Resonant atoms and molecules on the simple cubic lattice at filling 1

Each site of the infinite simple cubic lattice holds any number of atoms a and molecules b, with n = n_a + 2n_b. A site has 6 neighbours.
H = −Σ_⟨ij⟩ K_ij + Σ u_i, with K_ij = a_i†a_j + ½b_i†b_j + h.c. and u = 30n(n − 1) − 30n_b − 15(b†a² + h.c.).
Bound e, the lowest energy per site at mean density ⟨n⟩ = 1.

Bounds and percentage ranges are rounded outwards (lower ends down, upper ends up). Gaps and other percentages come from the printed numbers.

Anderson's bound writes H as a sum of overlapping cluster Hamiltonians h, each at least its lowest level. A chemical potential handles the density: replacing u by v = u − 3n shifts e by −3. Each h conserves N = Σ n, so small N can be diagonalized (levels at or near the minimum are rounded down, to certified floors). For the tail of large N, h is bounded by a sum of one-site floors, since ±K_ij ≤ n_i + n_j, and b†a² + h.c. ≤ 4n_b + ¼n_a(n_a − 1) gives u ≥ −(285/4)n + (105/4)n².
A bond has h = −K₁₂ + (1/6)(v₁ + v₂). On |b, 0⟩, |a, a⟩, |a², 0⟩ (symmetrized) it is [7/2, 0, −(5/2)√2; 0, −1, −2; −(5/2)√2, −2, 9]. For N = 0…5 the lowest levels are 0, −1.5001, −1.5001, 1.025, 4.235, 20.026. For whole n the floor is 4.375n² − 13.375n ≥ 9n − 27.75 on each end, so h ≥ 9N − 55.5, which is at least −1.5 from N = 6 on. So e ≥ 3 + 3 × (−1.5001) ≥ −1.501.

Trial states bound e from above. The best Gutzwiller product of one-site states that was found has probabilities P(0), P(1), … ≈ 0.005, 0.990, 0.005, <0.001, … with |⟨a⟩| = 0.13 and |⟨b⟩| < 0.01. From its unrounded amplitudes, on-site energy 0.10785 and hopping −0.10882 give e ≤ −0.0009. Products of clusters of 2 sites, holding 1/6 of the bonds, give −0.044. Those of 4 sites, holding 1/3 of the bonds, give −0.089. A pair gas starts from n = 1 everywhere, each site in its lowest state, with energy 0. Exciting a bond to the normalized first-order correction to its two sites costs Δ = 30, with matrix element τ = 1.633. Let ψ be the square root of a distribution that excites disjoint bonds with weight y² each, y = 0.053. As ψ ≥ 0 and no off-diagonal element of H is positive, other hops can be dropped, and a bond that is excited with probability w adds at most w(Δ − 2τ/y). The monomer–dimer recursion gives w ≥ 0.002725. With 3 bonds per site that adds at most −0.258, so e ≤ −0.258.

In the table, a cluster's bonds first have equal weights within a class, each with its share of its ends. Then each u, n and bond gets its own weight. The chemical potential is optimized for every entry. Sectors up to the listed N are certified one by one, on symmetric states, which hold the lowest level by Perron–Frobenius. A star is all the bonds at one site. An asterisk means that the tail's floor is reached, so a higher N could do better. Gaps from the reweighted bounds to −0.258 are relative to T = 0.504, the size of the retained hopping energy in the pair gas.
clusters | sites | N ≤ | states in the largest sector | e ≥ (equal) | e ≥ (reweighted) | gap | seconds
bonds | 2 | 18 | 195 | −1.501 | −1.501 | 247% | 0.09
pairs of adjacent bonds | 3 | 10 | 332 | −1.090 | −1.067 | 161% | 0.2
4-rings | 4 | 12 | 977 | −0.850 | −0.850 | 117% | 0.1
stars | 7 | 21 | 117503 | −2.618* | −0.661* | 80% | 47

For the stars, leaving the weights of n or of u unoptimized gives −0.666 or −2.431. With all weights free, also making equivalent sites agree on every P(n) up to n = 4 gives −0.507. Thus −0.507 ≤ e ≤ −0.258, and the Gutzwiller bound is too high by 51% to 101% of T.

With the hopping scaled by s, using reweighted 4-rings:
s | e ≥ | Gutzwiller e ≤
1/4 | −0.051 | 0.000
1/2 | −0.205 | 0.000
3/4 | −0.469 | 0.000
5/4 | −1.347 | −0.182
3/2 | −1.954 | −0.581
2 | −3.452 | −1.757
As e is concave in s, the true hopping energy at s = 1 is at least (−3.452 + 0.258)/1 = −3.194 and at most (−0.258 + 0.051)/0.75 = −0.276.